A strict-correlation bound on the ground state of two electrons hopping on 6 sites of a square lattice

A finite lattice model has two spin-½ electrons, at most two per site. The sites are A (1,0), B (2,0), C (0,1), D (1,1), E (2,1), F (1,2):

    A B
  C D E
    F

The Coulomb pair energy 100/r is rounded to w = 100, 71, 50, 45 at squared distances r² = 1, 2, 4, 5. A pair on one site has w = 150. An attraction −w to E (−150 on the site itself) gives the rounded site energies v = A −71, B −100, C −50, D −100, E −150, F −71. With n_i counting the particles on site i, the Hamiltonian is Ĥ = T + Σ v_i n_i + W, where W is the total repulsion and T hops with amplitude −t = −50 along the bonds AB, AD, BE, CD, DE, DF. E₀ is its lowest eigenvalue.

Bounds are rounded outwards (lower ones down, upper ones up). Gaps come from the printed numbers.

The pair energies are
    A   B   C   D   E   F
A 150 100  71 100  71  50
B     150  45  71 100  45
C         150 100  50  71
D             150 100 100
E                 150  71
F                     150

Upper bounds. Without hopping, a best configuration (list of occupied sites) is AE, with repulsion 71 and site energy −221, so E₀ ≤ −150. A trial vector from diagonalizing 36 states of least |S_z| gives E₀ ≤ −341.64, with ⟨n⟩ = A 0.23, B 0.35, C 0.08, D 0.56, E 0.70, F 0.10 (rounding makes them total 2.02). Gaps are relative to the 191.64 that hopping gains.

Lower bounds. For any potential u, Ĥ = (T + Σ (v_i + u_i) n_i) + (W − Σ u_i n_i). The first part describes free fermions, and is at least the sum of its lowest filled levels, which are rounded down here. The second is classical, and is at least its minimum over the 21 configurations.
1. Take u = 0. The filled levels sum to −2·221.31 = −442.62. The classical minimum is 45, at BC (tied with BF). So E₀ ≥ −397.62 (gap 29%).
2. Take u = −v, which leaves bare hopping. The filled levels sum to −2·114.42 = −228.84. The classical minimum is 71 − 221 = −150, at AE (tied with BE, CE, DE, EE and EF). So E₀ ≥ −378.84 (gap 19%).
3. Take the mean field of the trial occupations, Σ_{j≠i} w_ij ⟨n_j⟩ + 75⟨n_i⟩, rounded and shifted: u = (33, 31, 0, 42, 35, 10). The filled levels sum to −2·187.13 = −374.26. The classical minimum is 71 − 73 = −2, at BD. So E₀ ≥ −376.26 (gap 18%).
4. Maximize over u, which is Kohn–Sham theory with the strictly correlated functional, and round: u = (21, 29, 0, 50, 58, 21). The filled levels sum to −2·178.04 = −356.08. The classical minimum is 71 − 79 = −8, at AE (tied with BD, CE, DE and EF). So E₀ ≥ −364.08 (gap 12%).

Before u is rounded, mixtures of the free ground states and of the classical minima share one density, A 0.28, B 0.38, C 0.08, D 0.55, E 0.62, F 0.08 (uncertified; rounding makes them total 1.99). The determinant of the filled levels is itself a trial state, with energy at most −337.1. The gap of 22.44 has two sources: the trial vector lies 3.81 above step 4's sum of levels and 18.63 above its classical minimum. Eight of the vector's likeliest configurations are
configuration | repulsion W | Σu | W − Σu above its minimum | probability
DE | 100 | 108 | 0 | 0.226
BD | 71 | 79 | 0 | 0.128
BE | 100 | 87 | 21 | 0.111
AE | 71 | 79 | 0 | 0.104
EE | 150 | 116 | 42 | 0.089
AD | 100 | 71 | 37 | 0.060
DD | 150 | 100 | 58 | 0.055
EF | 71 | 79 | 0 | 0.040

Changing the hopping, with u optimized anew and each gap relative to that hopping's gain:
t | E₀ ≥, with u = 0 | E₀ ≥, best u | E₀ ≤ | gap
2 | −255.4 | −157.99 | −155.58 | 43%
5 | −257.0 | −169.97 | −164.66 | 36%
20 | −285.5 | −231.52 | −217.76 | 20%
50 | −397.7 | −364.08 | −341.64 | 12%
200 | −1071.0 | −1039.64 | −1016.44 | 2.7%